The spin of six strongly repelling electrons on a seven-site cluster with 11 bonds

The seven sites have one orbital each, and the 11 bonds are 1–2–…–7, 1–4, 1–6, 2–5, 3–6 and 4–7. The Hamiltonian is H = −t Σ hᵢⱼ + U Σ nᵢ↑nᵢ↓, where hᵢⱼ = Σσ (c†ᵢσ cⱼσ + h.c.) hops along a bond. Here t = 1, so energies are in units of t.

This finite Hubbard model holds six electrons, and E(S) is its lowest energy with total spin S. Which spin does the ground state have at large U, and from which U on can that be proved?

Each U that suffices for the proof is rounded up, as are bounds marked ≤, and any U up to which a trial state wins is rounded down. Ratios and percentages come from the printed numbers.

The one-electron levels are ±3.22869, ±0.75866 and 0 (three times). The fully polarized state fills the lowest six, for an energy of −3.2287 at any U. There is one hole, and the product of the matrix elements −t is positive around every loop, so Nagaoka's theorem puts that state among the lowest at U = ∞. Let T be the hopping, P project on states with no doubly occupied site, and Q = 1 − P. At U = ∞ only PTP is left.

S | multiplets in P | in Q | lowest of T | lowest of PTP
0 | 35 | 455 | −7.9747 | −2.5418
1 | 63 | 525 | −7.9747 | −2.8162
2 | 35 | 105 | −7.2160 | −3.1165
3 | 7 | 0 | −3.2287 | −3.2287

The septet wins at U = ∞, and since that state feels no repulsion, its energy E* ≈ −3.2287 is an upper bound at every U. For another spin, let γ be the height of PTP above E*, and κ the depth of T below E*, so that Q(H − E*)Q ≥ U − κ. With B = QTP, the Schur complement shows that this spin lies above E* once U > κ + ‖B(PTP − E*)⁻¹B†‖, and more crudely once U > κ + ‖B‖²/γ. For S = 2 the crude value is about 3.9873 + 15.86/0.1122. Keeping all of QHQ gives the exact U at which the spin passes E*. Each value is rounded up and verified (0.3 s in all), and covers every larger U.

S | κ | γ | ‖B‖² | U that suffices: crude | with the resolvent | with all of QHQ
0 | 4.7460 | 0.6869 | 25.96 | 42.6 | 22.3 | 16.4
1 | 4.7460 | 0.4125 | 23.00 | 60.6 | 30.3 | 24.6
2 | 3.9873 | 0.1122 | 15.86 | 146 | 41.2 | 36.3

So the ground state is a septet for every U ≥ 36.3. The crude test asks for 4.0 times that, and the resolvent for 1.13 times. Trial states show where full polarization fails. Moving the top electron to the lowest orbital with its spin reversed gains 3.9874, and costs U times the double occupancy Σ⟨nᵢ↑⟩⟨nᵢ↓⟩ = 3×0.833×0.143 + 0.500×0.123 + 2×0.750×0.188 + 0.500×0.072 ≈ 0.737. A Gutzwiller factor g on the doubly occupied amplitudes trades one for the other.

g | ⟨T⟩ − E* ≤ | double occupancy ≤ | beats E* for U <
1 | −3.9873 | 0.73680 | 5.41
0.7 | −3.7959 | 0.57836 | 6.56
0.5 | −3.2453 | 0.41171 | 7.88
0.3 | −2.0128 | 0.20124 | 10.00
0.2 | −1.0837 | 0.10070 | 10.76
0.1 | −0.0122 | 0.02724 | 0.44
0.05 | 0.5340 | 0.00695 | never

The best state with one reversed spin beats E* up to U = 36.2. The threshold for full polarization therefore lies between 36.2 and 36.3. The table's best Gutzwiller state gets to 30% of the latter. Uncertified values of E(S) − E*, for the spins that depend on U, are:

U | S = 0 | S = 1 | S = 2
1 | −3.737 | −3.794 | −3.286
2 | −2.949 | −3.015 | −2.665
5 | −1.498 | −1.531 | −1.372
10 | −0.512 | −0.584 | −0.531
20 | 0.130 | −0.093 | −0.120
50 | 0.467 | 0.211 | 0.032
100 | 0.577 | 0.312 | 0.073

Other electron numbers N < 7 go the same way.

N | E* | other S | κ | γ | ‖B‖² | U with the resolvent | with all of QHQ
2 | −5.4057 (S = 0) | 1 | −1.4184 | 1.4184 | 0.00 | 0 | 0
3 | −5.5874 (S = 1/2) | 3/2 | −1.6001 | 1.6001 | 0.00 | 0 | 0
4 | −5.0219 (S = 1) | 0 | 2.9528 | 0.0771 | 20.14 | 120 | 113
4 | the same | 2 | −1.0346 | 1.0346 | 0.00 | 0 | 0
5 | −4.2472 (S = 1/2) | 3/2 | 2.9688 | 0.0170 | 18.03 | 390 | 386
5 | the same | 5/2 | −0.2599 | 0.2599 | 0.00 | 0 | 0